Two-orbital bosons with pair exchange on the breathing kagome lattice at filling 1

Each site of the infinite breathing kagome lattice (up and down triangles share corners) holds any number of bosons a and b, with n = n_a + n_b. A site has 2 up bonds and 2 down bonds.
H = −Σ_up K_ij − 2 Σ_down K_ij + Σ u_i, with K_ij = a_i†a_j + b_i†b_j + h.c. and u = (11/4)n(n − 1) − ¼(a†² + b†²)(a² + b²).
Bound e, the lowest energy per site at mean density ⟨n⟩ = 1.

Bounds and percentage ranges are rounded outwards (lower ends down, upper ends up). Gaps and other percentages come from the printed numbers.

Anderson's bound writes H as a sum of overlapping cluster Hamiltonians h, each at least its lowest level. A chemical potential handles the density: replacing u by v = u + 1.4n shifts e by 1.4. Each h conserves N = Σ n, so small N can be diagonalized (levels at or near the minimum are rounded down, to certified floors). For the tail of large N, h is bounded by a sum of one-site floors, since ±K_ij ≤ n_i + n_j, and (a†² + b†²)(a² + b²) ≤ n² gives u ≥ −(11/4)n + (5/2)n².
An up bond has h = −K₁₂ + (1/6)(v₁ + v₂). On |b, b⟩, |a, b⟩, |a, a⟩, |b², 0⟩, |ab, 0⟩, |a², 0⟩ (symmetrized) it is [7/15, 0, 0, −2, 0, 0; 0, 7/15, 0, 0, −2, 0; 0, 0, 7/15, 0, 0, −2; −2, 0, 0, 1.3, 0, −1/12; 0, −2, 0, 0, 83/60, 0; 0, 0, −2, −1/12, 0, 1.3]. For N = 0…4 the lowest levels are 0, −0.767, −1.1932, −1.1924, −0.825. For whole n the floor is (5/12)n² − 1.225n ≥ n − 2.925 on each end, so h ≥ N − 5.85, which is at least −0.85 from N = 5 on.
A down bond has 2 times the h of an up bond.
So e ≥ −1.4 − 1.1932 − 2.3864 ≥ −4.980.

For the star of bonds around a site, let h be 0.59u + 0.97n at the centre, plus the mean of 0.12u + 0.56n − K over its 2 up neighbours, plus the mean of 0.29u + 0.97n − 2K over its 2 down neighbours. For N = 0…8 the lowest levels are 0, −0.899, −1.445, −1.741, −1.894, −1.8999, −1.799, −1.571, −1.242, and none is below −0.794 from there to N = 11. For whole n the floor is 1.475n² − 3.6525n ≥ 0.65n − 2.8275 on the centre, 0.15n² − 0.385n ≥ 0.65n − 1.755 on each of 2 tips and 0.3625n² − 0.91375n ≥ 0.65n − 1.6775 on each of 2 tips, so h ≥ 0.65N − 9.6925, which is at least −1.8925 from N = 12 on. The stars add up to H with u replaced by u + 2.5n, so e ≥ −2.5 − 1.8999 ≥ −4.400.

Trial states bound e from above. The best Gutzwiller product of one-site states that was found has probabilities P(0), P(1), … ≈ 0.276, 0.486, 0.204, 0.032, 0.002, <0.001, … with a condensate amplitude of 0.97. From its unrounded amplitudes, on-site energy 1.565 and hopping −5.636 give e ≤ −4.071. Products of clusters of 2 sites, holding 1/6 of the up bonds and 1/3 of the down bonds, give −4.091.

In the table, a cluster's bonds first have equal weights within a class, each with its share of its ends. Then each u, n and bond gets its own weight. The chemical potential is optimized for every entry. Sectors up to the listed N are certified one by one, on symmetric states, which hold the lowest level by Perron–Frobenius. A star's rim is the bonds among its tips. Gaps from the reweighted bounds to −4.091 are relative to T = 5.63, the size of the hopping energy in the cluster product.
clusters | sites | N ≤ | states in the largest sector | e ≥ (equal) | e ≥ (reweighted) | gap | seconds
bonds | 2, 2 | 18 | 670 | −4.980 | −4.980 | 16% | 0.6
pairs of adjacent bonds of one class | 3, 3 | 8 | 671 | −4.635 | −4.624 | 9.5% | 0.4
triangles | 3, 3 | 8 | 242 | −4.623 | −4.623 | 9.4% | 0.2
stars | 5 | 13 | 138644 | −4.406 | −4.400 | 5.5% | 53
stars with their rims | 5 | 13 | 138644 | −4.428 | −4.399 | 5.5% | 70

Once averaged over the lattice's symmetries, a state has the same ⟨n⟩, ⟨u⟩ and ⟨K⟩ throughout each class, and reweighting exploits that. The optimum of the equally weighted stars with their rims has these uncertified averages:
part | averages | its best share of the class's u or K
α: 1 site of degree 4 | ⟨n⟩ = 0.99, ⟨u⟩ = 1.35 | 0.54
β: 2 sites of degree 2 | ⟨n⟩ = 1.00, ⟨u⟩ = 1.24 | 0.12
γ: 2 sites of degree 2 | ⟨n⟩ = 1.01, ⟨u⟩ = 1.31 | 0.34
2 up bonds α–β | ⟨K⟩ = 1.86 | 1.00
2 down bonds α–γ | ⟨K⟩ = 1.92 | 0.89
1 up bond β–β | ⟨K⟩ = 1.93 | <0.01
1 down bond γ–γ | ⟨K⟩ = 1.95 | 0.11
After reweighting, ⟨u⟩ = 1.34 on sites, ⟨K⟩ = 1.90 to 1.93 on up bonds and ⟨K⟩ = 1.92 on down bonds. Leaving the weights of n, of u or of the bonds unoptimized gives −4.399, −4.420 or −4.425. With all weights free, also making equivalent sites agree on every P(n) up to n = 4 gives −4.398. At the reweighted optimum (−4.399) the 5-site cluster has N = 5, and P(n) ≈ 0.251, 0.521, 0.205, 0.022, 0.001, <0.001, … on a site of degree 4, against 0.273, 0.490, 0.204, 0.031, 0.002, <0.001, … in the cluster product. Thus −4.398 ≤ e ≤ −4.091, and the Gutzwiller bound is too high by 0.35% to 5.9% of T.

With the hopping scaled by s, using reweighted triangles:
s | e ≥ | Gutzwiller e ≤
1/4 | −0.560 | −0.240
1/2 | −1.795 | −1.362
3/4 | −3.185 | −2.682
5/4 | −6.084 | −5.493
3/2 | −7.556 | −6.936
2 | −10.518 | −9.855
As e is concave in s, the true hopping energy at s = 1 is at least (−10.518 + 4.091)/1 = −6.427 and at most (−4.091 + 0.56)/0.75 = −4.708.